The first gap of a non-separable two-dimensional optical lattice, without searching the zone

An atom in the infinite continuum has H = −(∂x² + 2∂y²) + V, of period 2π in each coordinate, with

V = −C₁ − C₂ + 0.5 C₃
C₁ = cos x
C₂ = cos y
C₃ = cos x cos y

All quantities are dimensionless, and Eₙ(k) is the nth Bloch level. Bound Δ = min E₂(k) − max E₁(k).

Bounds are rounded outwards (lower ones down, upper ones up). Percentages and bounds on Δ come from the printed numbers.

First compare with separable potentials. For factors in [−1, 1], a product falls short of 1 by at most the sum of their shortfalls, and is at most the mean of their squares. Both bounds are exact at the origin:

−1 + cos x + cos y ≤ C₃ ≤ 1/2 + (1/4) cos 2x + (1/4) cos 2y
V ≥ V₋ = −0.5 − 0.5 cos x − 0.5 cos y
V ≤ V₊ = 0.25 − cos x + 0.125 cos 2x − cos y + 0.125 cos 2y

Their bands are sums of one-dimensional bands, whose edges are periodic or antiperiodic levels. Leaving out the constants:

axis | V₋: band 1 starts above | V₋: band 2 starts above | V₊: band 1 ends below
x | −0.114 | 0.464 | −0.324
y | −0.061 | 0.733 | −0.042

So E₁ ≤ 0.25 − 0.324 − 0.042 = −0.116 and, exciting along x, E₂ ≥ −0.5 + 0.464 − 0.061 = −0.097. That proves Δ ≥ 0.019.

Next put walls at x, y = ±π. Every Bloch state is allowed by free (Neumann) walls, and every state within hard (Dirichlet) walls obeys any Bloch condition. So at all k, E₂ is at least the second free level N₂, and E₁ at most the first hard level D₁. The box's states separate by parity. Term by term V ≥ −(1×1 + 1×1 + 0.5×1) = −2.5, and subdividing the cell proves V ≥ v = −1.51.

The factor cosⁿ(x/2) vanishes on the walls, and has ⟨−∂x²⟩ = n²/(8n − 4) and ⟨cos hx⟩ = n!²/[(n − h)!(n + h)!]. The product with n = 2 and 1 has kinetic energy 1/3 + 1/2, and ⟨C₁⟩ = 2/3, ⟨C₂⟩ = 1/2 and ⟨C₃⟩ = 1/3. So D₁ ≤ −0.166, which with the bound from V₋ gives Δ ≥ 0.069.

N₂ is the least of the second all-even free level and the other parities' lowest ones. To see how one is bounded, take the lowest that is odd only in x.

function | kinetic energy t | mean square
f₁ = sin(x/2) | 0.25 | 1/2
f₂ = sin(3x/2) | 2.25 | 1/2
f₃ = sin(x/2) cos y | 2.25 | 1/4
f₄ = sin(3x/2) cos y | 4.25 | 1/4
f₅ = sin(x/2) cos 2y | 8.25 | 1/4
f₆ = sin(3x/2) cos 2y | 10.25 | 1/4

C₁f₁ = −(1/2) f₁ + (1/2) f₂
C₂f₁ = f₃
C₃f₁ = −(1/2) f₃ + (1/2) f₄
Vf₁ = 0.5 f₁ − 0.5 f₂ − 1.25 f₃ + 0.25 f₄
C₁f₃ = −(1/2) f₃ + (1/2) f₄
C₂f₃ = (1/2) f₁ + (1/2) f₅
C₃f₃ = −(1/4) f₁ + (1/4) f₂ − (1/4) f₅ + (1/4) f₆
Vf₃ = −0.625 f₁ + 0.125 f₂ + 0.5 f₃ − 0.5 f₄ − 0.625 f₅ + 0.125 f₆

Orthogonal to f₁ and f₃, H ≥ t + v ≥ 2.25 − 1.51 = 0.74. So E = 0.12 is a lower bound if the Schur complement of H − E on f₁ and f₃ is nonnegative. Each other function lowers that by at most the product of its couplings over t + v − E, which leaves 1/2 × [[a, b], [b, c]], with
a = 0.63 − 0.25/0.62 − 0.03125/2.62 ≥ 0.214
c = 1.315 − 0.015625/0.62 − 0.125/2.62 − 0.1953125/6.62 − 0.0078125/8.62 ≥ 1.211
|b| = |−0.625 + 0.0625/0.62 + 0.0625/2.62| ≤ 0.501
As a > 0 and ac ≥ b², this level is at least 0.12. That is above the −0.097 from V₋.

In large bases of sines and cosines, Ritz's method and a Schur complement, with V ≥ −1.51 on the omitted functions, give:

walls | first function | its energy | lowest level | second level
free | 1 | 0 | [−0.504, −0.503] | [0.940, 0.941]
free | sin(y/2) | 1 | [0.428, 0.429] | –
free | sin(x/2) | 0.75 | [0.31551, 0.31552] | –
free | sin(x/2) sin(y/2) | 1.875 | [1.542, 1.543] | –
hard | cos(x/2) cos(y/2) | −0.125 | [−0.21119, −0.21118] | –

So N₂ ≥ 0.31551, from the sin(x/2) level, D₁ ≤ −0.21118, and Δ ≥ 0.52669. Conversely, E₂ ≤ 0.31552 at k = (1/2, 0) and E₁ ≥ −0.21119 at (1/2, 1/2), so Δ ≤ 0.52671. Reflected in the walls, a box's states are Bloch states, and here the walls lose nothing within the precision. Smaller bases, with at least one function for each level, fall short of that upper bound on Δ as follows.

kinetic energy up to | free functions | N₂ ≥ | D₁ ≤ | Δ ≥ | relative shortfall | time
1 | 5 | −0.55 | −0.12 | −0.43 | 182% | 8 ms
2.5 | 9 | 0.307 | −0.124 | 0.431 | 18% | 14 ms
5 | 16 | 0.3132 | −0.2105 | 0.5237 | 0.57% | 10 ms
10 | 28 | 0.31551 | −0.21108 | 0.52659 | 0.023% | 9 ms
20 | 51 | 0.31551 | −0.21118 | 0.52669 | 0.0038% | 11 ms

Moving one pair of walls to 0 and 2π gives N₂ ≥ −0.458 and D₁ ≤ 0.47 for x; N₂ ≥ −0.268 and D₁ ≤ 0.451 for y. Each of these fails to separate the bands.